Replacing the long-range repulsion in a C₁₀H₁₀ non-Kekulé diradical with one square by a short-range lower bound

The molecule is C₁₀H₁₀, with the SMILES [CH2]C=CC=C1C(=C)C=C1[CH2]. Its 10 carbons, numbered in that order, have one π orbital each, and the 10 bonds are 1–2–…–7, 8–9–10, 5–9 and 6–8. The Hamiltonian is H = −t Σ hᵢⱼ + U Σ nᵢ↑nᵢ↓ + Σ Vᵢⱼ(nᵢ − 1)(nⱼ − 1), where hᵢⱼ = Σσ (c†ᵢσ cⱼσ + h.c.) hops along a bond. Here t = 2.4 eV and U = 11.26 eV. The geometry is idealized as flat, with bonds of 1.4 Å, regular rings, radial bonds from the rings and 120° angles in the chains; 1–2–3–4, 2–3–4–5 and 3–4–5–9 are trans. The last sum has each pair of atoms once. At r Å apart, Vᵢⱼ is Ohno's form U/√(1 + (Ur/14.4)²) rounded to 0.01 eV, which at the shortest distances gives 7.59 eV at 1.40 Å, 6.11 eV at 1.98 Å and 5.25 eV at 2.425 Å.

E₀ is the lowest energy of this finite Pariser–Parr–Pople model with 10 π electrons. How much of the repulsion can a short-range model keep, while staying below it as an operator?

Bounds are rounded outwards (lower ones down, upper ones up), and the uniform repulsion W is rounded down. Errors come from the printed numbers.

Up to one-body terms the repulsion is ½Σᵢⱼ Vᵢⱼnᵢnⱼ, with Vᵢᵢ = U. Some of its rows are:
atom 1: 11.26, 7.59, 5.25, 3.67, 2.87, 2.60, 2.69, 2.13, 2.27, 2.00
atom 2: 7.59, 11.26, 7.59, 5.25, 3.67, 3.08, 2.99, 2.50, 2.79, 2.44
atom 3: 5.25, 7.59, 11.26, 7.59, 5.25, 4.30, 4.06, 3.24, 3.60, 2.93
atom 4: 3.67, 5.25, 7.59, 11.26, 7.59, 4.99, 3.98, 3.98, 4.99, 3.98
atom 5: 2.87, 3.67, 5.25, 7.59, 11.26, 7.59, 4.99, 6.11, 7.59, 4.99
atom 6: 2.60, 3.08, 4.30, 4.99, 7.59, 11.26, 7.59, 7.59, 6.11, 3.98
atom 7: 2.69, 2.99, 4.06, 3.98, 4.99, 7.59, 11.26, 4.99, 3.98, 2.91
atom 8: 2.13, 2.50, 3.24, 3.98, 6.11, 7.59, 4.99, 11.26, 7.59, 4.99

Put xᵢ = nᵢ − 1, so that Σxᵢ = 0; all eigenvalues below are on such neutral vectors. If V − W is positive semidefinite on them, dropping ½x·(V − W)x can only lower the energy. This is Onsager's argument, and it leaves the repulsion W and a one-body potential. The simpler model's ground state, tried in the full H, also gives an upper bound. A uniform on-site W can be as large as V's least eigenvalue, 1.714 eV, whose charge pattern is (0.02, 0.02, −0.12, 0.30, −0.57, 0.47, −0.13, −0.31, 0.46, −0.15). With W = 1.71 eV, the dropped term's mean in H's numerical ground state is spread over V's eigenvectors as follows.

eigenvalue v | ⟨x²⟩ along it | ½(v − 1.71)⟨x²⟩
1.714 | 0.6100 | 0.001
2.504 | 0.6022 | 0.239
2.801 | 0.5476 | 0.299
3.204 | 0.5031 | 0.376
4.670 | 0.3502 | 0.518
5.862 | 0.2910 | 0.604
9.070 | 0.1616 | 0.595
10.664 | 0.1255 | 0.562
18.761 | 0.0559 | 0.477

A small semidefinite program then chooses, for each of three ranges, a W that is positive semidefinite on neutral vectors and makes that mean nearly least, and V − W ⪰ 0 is checked exactly after rounding. The table has each entry where some W isn't 0.

atom or pair | V | W on-site | W up to one bond | W up to two bonds
1 | 11.26 | 4.61 | 6.22 | 7.82
2 | 11.26 | 1.61 | 4.53 | 7.07
3 | 11.26 | 2.40 | 3.82 | 6.89
4 | 11.26 | 2.16 | 3.57 | 5.89
5 | 11.26 | 1.76 | 3.88 | 6.37
6 | 11.26 | 0.48 | 4.31 | 5.08
7 | 11.26 | 4.92 | 6.55 | 6.20
8 | 11.26 | 4.05 | 3.74 | 7.76
9 | 11.26 | 0.11 | 4.14 | 6.84
10 | 11.26 | 5.67 | 6.04 | 8.02
1–2 | 7.59 | 0 | 2.10 | 3.97
2–3 | 7.59 | 0 | 0.94 | 3.58
3–4 | 7.59 | 0 | 0.80 | 3.01
4–5 | 7.59 | 0 | 0.98 | 2.60
5–6 | 7.59 | 0 | 1.04 | 2.65
5–9 | 7.59 | 0 | 1.07 | 3.17
6–7 | 7.59 | 0 | 2.46 | 2.27
6–8 | 7.59 | 0 | 0.96 | 3.04
8–9 | 7.59 | 0 | 1.02 | 3.68
9–10 | 7.59 | 0 | 2.04 | 3.90
1–3 | 5.25 | 0 | 0 | 1.82
2–4 | 5.25 | 0 | 0 | 0.90
3–5 | 5.25 | 0 | 0 | 1.01
4–6 | 4.99 | 0 | 0 | 0.28
4–9 | 4.99 | 0 | 0 | 0.55
5–7 | 4.99 | 0 | 0 | 0.95
5–8 | 6.11 | 0 | 0 | 2.24
5–10 | 4.99 | 0 | 0 | 1.26
6–9 | 6.11 | 0 | 0 | 1.08
7–8 | 4.99 | 0 | 0 | 1.34
8–10 | 4.99 | 0 | 0 | 1.75

Each interacting model's energy is certified by Barta's inequality in Lieb's cone of spin-reflection-positive states, in about 0.5 s. The best determinant found, with Sᶻ = 1, gives −18.818 eV, which is 1.106 eV above the last row's upper bound. Errors are measured from that bound, as shares of this correlation energy.

W | largest eigenvalue of V − W | dropped term's mean in H's state | Σ⟨nᵢ↑nᵢ↓⟩ in the simpler model | E₀ ≥ | E₀ ≤ | lower bound's error
none (Hartree) | 18.76 | 6.447 | degenerate | −28.114 | – | 741%
uniform on-site | 17.05 | 3.671 | 2.05 | −24.370 | −18.870 | 402%
on-site | 16.24 | 2.398 | 1.86 | −22.768 | −19.319 | 257%
up to one bond | 11.73 | 1.262 | 1.77 | −21.316 | −19.765 | 126%
up to two bonds | 4.48 | 0.435 | 1.67 | −20.378 | −19.904 | 41%
all of V | 0.00 | 0.000 | 1.62 | −19.925 | −19.924 | –

Cutting V off in the fluctuations x, while keeping the one-body potential, isn't safe. Taking U alone or U and the bonds' Vᵢⱼ as W leaves least eigenvalues of −9.55 and −9.66 eV in V − W, and gives energies of about −11.642 and −24.351 eV, the first of which is above E₀.